Quantum bond vibrations in a C₁₈H₁₄ skeleton with one six-membered ring and two eight-membered rings

In a Su–Schrieffer–Heeger model without Coulomb terms, 18 π electrons in all, each of spin ½, move on 18 carbon atoms, bonded along 1–2–3–4–5–6–7–8–1, 4–12–11–10–9–5, 10–18–17–16–15–14–13–11. The one-electron matrix h has −t on each of the 20 bonds, and each t is the coordinate of its own untruncated oscillator, with the potential (t − 1)²/κ and the quantum ω. In units of an unstrained bond's hopping, κ = 0.4 and ω = 0.1. Enclose the ground energy E, counted from the free oscillators' zero-point energy.

Bounds are rounded outwards (lower ones down, upper ones up), and both terms of a bond's energy are rounded so as to lower it. The tables' gaps come from the printed numbers.

At t = 1, det(x + h) = x²(x − 2)(x + 2)(x² − 2)²(x⁵ − 2x⁴ − 4x³ + 6x² + 4x − 2)(x⁵ + 2x⁴ − 4x³ − 6x² + 4x + 2). The occupied Hückel levels are −2.393, −2.000, −1.698, −1.587, −1.414, −1.414, −0.863, −0.359, 0, which before rounding give −23.457. A Lewis structure that doubles 1–8, 2–3, 4–12, 5–9, 6–7, 10–18, 11–13, 14–15, 16–17, at t = 1.4, gives E ≤ −9·2.4 = −21.6.

At any geometry the electrons' energy is at least −tr|X|, with X = h − μ, and tr|X| ≤ tr(A + XA⁻¹X)/2 for every matrix A > 0. That is quadratic in the t's, so H lies above a set of softened harmonic oscillators. For μ = 0 and a diagonal A, each atom adds −A/2. A bond gains −ct², with c the mean of 1/A on its two atoms, and its ground energy is −c/(1 − κc) + (ω/2)(√(1 − κc) − 1).
A = 1.9, as in McClelland's bound, gives E ≥ −18·0.95 − 20(0.6667 + 0.0056) = −30.546. Better, take A = 1.8 on the 14 atoms with two bonds and 2.2 on the four atoms with three bonds:
ten bonds of type 2–2: c = 5/9, 1 − κc = 7/9, energy −0.7143 − 0.006
eight bonds of type 2–3: c = 50/99, 1 − κc = 79/99, energy −0.633 − 0.0054
two bonds of type 3–3: c = 5/11, 1 − κc = 9/11, energy −0.5556 − 0.0048
So E ≥ −(14·1.8 + 4·2.2)/2 − 10·0.7203 − 8·0.6384 − 2·0.5604 = −30.431.

From above, relaxing the bonds to t = 1 + κp, with p the bond order, moves the levels to −2.93, −2.46, −2.12, −1.96, −1.77, −1.71, −1.09, −0.57, −0.17, at an elastic cost of 3.080. From the unrounded levels, that determinant gives E ≤ −26.492, and mixing in states with one phonon and one electron–hole pair gives E ≤ −26.536 (40 ms). The unrounded levels' HOMO–LUMO gap goes from 0 to 0.338. The tables give upper minus lower bound relative to the upper bound's gain over Hückel, here 3.079. The choice A = |X|, with μ at the Fermi level, makes the inequality exact at one geometry. At the relaxed one its diagonal is 1.58, 1.60, 1.54, 1.89, 1.89, 1.54, 1.60, 1.58, 1.58, 1.89, 1.89, 1.58, 1.54, 1.60, 1.58, 1.58, 1.60, 1.54. The first two rows are worked above, and each later bound is a separate certificate with a full matrix A.
A | E ≥ | gap
a number | −30.546 | 130%
by number of bonds | −30.431 | 127%
|X| with every t ≈ 1.23 | no bound: A is singular | undefined
|X| at the relaxed geometry | −26.813 | 9.0%
optimized (9 ms) | −26.787 | 8.2%

At the relaxed geometry the comparison potential touches the true one and is convex, so for classical nuclei that geometry is the global minimum (to 10⁻⁶ in energy). The optimized A leaves frequencies of 0.51 to 0.90 times ω. Against the determinant it loses 0.295, 8.4% of that in the potential's minimum and 91.6% in zero-point energy, while the phonon admixture gains 0.044. Uncertified:
bonds | relaxed t | mean t in the lower bound
1–2, 7–8, 14–15, 16–17 | 1.15 | 1.19
1–8, 15–16 | 1.34 | 1.30
2–3, 6–7, 13–14, 17–18 | 1.34 | 1.31
3–4, 5–6, 10–18, 11–13 | 1.14 | 1.17
4–5, 10–11 | 1.23 | 1.20
4–12, 5–9, 9–10, 11–12 | 1.25 | 1.25

one change | range of relaxed t | E ≥, relaxed A | E ≥, optimized A | E ≤ | gap
ω = 0.03 | as above | −26.589 | −26.587 | −26.506 | 2.7%
ω = 0.3 | as above | −27.455 | −27.265 | −26.610 | 21%
ω = 0.5 | as above | −28.096 | −27.675 | −26.672 | 31%
ω = 1 | as above | −29.699 | −28.572 | −26.793 | 53%
κ = 0.1 | 1.04 to 1.08 | −24.437 | −24.359 | −24.220 | 18%
κ = 0.2 | 1.06 to 1.14 | unstable | −25.176 | −24.905 | 19%
κ = 0.3 | 1.09 to 1.21 | unstable | −25.984 | −25.628 | 16%
κ = 1.2 | 1.29 to 2.09 | unstable | −33.264 | −32.400 | 9.7%
κ = 1.5 | 1.35 to 2.39 | unstable | −35.729 | −34.808 | 8.1%